The ground-state spin of V₁₂ as a 12-site fragment of the face-centred cubic lattice

All 12 sites are V⁴⁺ (s = 1/2). H = Σ J Sᵢ·Sⱼ over 23 bonds (model values, cm⁻¹):
J = 40 on 1–2, 1–3, 1–4, 1–5, 1–6, 2–4, 2–6, 3–5, 3–6, 4–6, 5–6, 6–7, 7–8, 7–9, 7–10, 7–11, 7–12, 8–10, 8–12, 9–11, 9–12, 10–12, 11–12
Without diagonalizing, which total spin from 0 to 6 has the least energy E(S)? M is the total Sᶻ.

Bounds are rounded outwards (lower ones down, upper ones up) unless marked “about”. Differences and the percentage come from the printed bounds.

Lieb–Mattis fails on the loop 1–2–4–1, with its 3 antiferromagnetic bonds. A best collinear state turns 2, 3, 4, 5, 7, 12 down and frustrates 1–6, 2–4, 3–5, 7–12, 8–10, 9–11, for an energy −230 + 2×60 = −110 and |M| = 0.

S(A) sums the spins on the sites A, and a ⊗ b → c gives the sizes of two spins and of their sum. In a coupled state Sᵢ acts as gᵢS(A) (projection theorem), with g = 1 at first. Joining A to B adds the energy K times the product S(A)·S(B), where K = Σ J gᵢgⱼ over the bonds between them:
  Align S(1,6) to 1: g = 1/2, inner bonds 40×0.25 = 10.
  Align S(2,3,4,5) to 2: g = 1/4, inner bonds 2×40×0.25 = 20.
  Align S(7,12) to 1: g = 1/2, inner bonds 40×0.25 = 10.
  Align S(8,9,10,11) to 2: g = 1/4, inner bonds 2×40×0.25 = 20.
  S(1,6) with S(2,3,4,5), 1 ⊗ 2 → 1: product (2 − 2 − 6)/2 = −3, K = 8×40×(1/4)×(1/2) = 40, energy −120; g scales by (2 − 3)/2 = −1/2 and 3/2.
  S(1…6) with S(7,12), 1 ⊗ 1 → 2: product (6 − 2 − 2)/2 = 1, K = 40×(−1/4)×(1/2) = −5, energy −5; g scales by 1/2 and 1/2.
  S(1…7,12) with S(8,9,10,11), 2 ⊗ 2 → 0: product (0 − 6 − 6)/2 = −6, K = 8×40×(1/4)×(1/4) = 20, energy −120.
So min E ≤ 2×10 + 2×20 − 2×120 − 5 = −185, with S = 0. A matrix-product state certifies E(0) ≤ −187.45. Any sector with a lower bound above that is out.

Split H − 80M into solvable pieces, whose minima add up to a lower bound. M′ is a piece's own M:
  20 S₂·S₄ − 20M′ is least at 1/2 ⊗ 1/2 → 0: 20×(−0.75) − 20×0 = −15; likewise S₃·S₅, S₈·S₁₀ and S₉·S₁₁
  40 S₆·S₇ is least at 1/2 ⊗ 1/2 → 0: 40×(−0.75) = −30
  10 S(1,2,4,6)² − 20M′ is least at spin 0: 10×0 − 20×0 = 0; likewise S(1,3,5,6)², S(7,8,10,12)² and S(7,9,11,12)²
  20 S(1,6)·S(2,3,4,5) − 40M′ is least at 1 ⊗ 2 → 1: 20×(−3) − 40×1 = −100; likewise S(7,12)·S(8,9,10,11)
Bonds in several pieces get their full J: 2×20 = 40 on 1–2, 1–6, 2–4, 2–6 (and bonds equivalent by symmetry). The pieces' fields total 40 + 2×20 = 80 on every site. Subtract the squares' s(s+1) terms, 120. The sum is −4×15 − 30 − 2×100 − 120 = −410, so at M = S, E(S) ≥ −410 + 80S. That reaches −187.45 at S ≈ 2.78, and excludes S ≥ 3.

A moment bound minimizes ⟨H⟩ requiring only ⟨O†O⟩ ≥ 0 for spin polynomials O of a given degree (at degree 3, scalars and vectors on connected sites), and that S² acts as S(S+1) in the moments used. Optimality adds two facts about a sector's lowest state: ⟨[H, Sᵢ·Sⱼ×Sₖ]⟩ = 0, and ⟨[O, [H, O]]⟩ ≥ 0 for O = Σ c Sᵢ·Sⱼ. Certified bounds on E(S) (costs are for S = 0), with a dash where one wasn't run:
S | multiplets | degree 1 (11 moments, <0.1 s) ≥ | degree 2 (96, <0.1 s) ≥ | + optimality (96, 0.2 s) ≥ | + degree 3 (204, 0.8 s) ≥ | trial ≤
0 | 132 | −330.01 | −192.28 | −191.92 | −187.46 | −187.45
1 | 297 | −325.85 | −190.22 | −189.92 | −185.34 | −185.26
2 | 275 | −316.38 | −180.60 | – | – | –
The spins not listed are already excluded.

Degree 1 removes none; degree 2 removes S = 2; optimality removes none; degree 3 removes S = 1. E(0) is enclosed to 0.01 cm⁻¹ (0.0053% of 187.45). So the ground state has S = 0, as the collinear state suggests. The lowest level of another spin lies between −185.34 + 187.45 = 2.11 and −185.26 + 187.46 = 2.2 cm⁻¹ higher. In H − hM, no higher spin crosses before h = 2.11 cm⁻¹, about 2.3 T at g = 2 (0.9337 cm⁻¹ per tesla).

Uncertified, symmetrized ⟨Sᵢ·Sⱼ⟩ at S = 0 in the last relaxation (trial state in brackets), for one bond of each symmetry class: −0.38 (−0.38) on 1–2, 0.24 (0.24) on 1–6, 0.25 (0.25) on 2–4, −0.37 (−0.37) on 2–6, −0.25 (−0.25) on 6–7.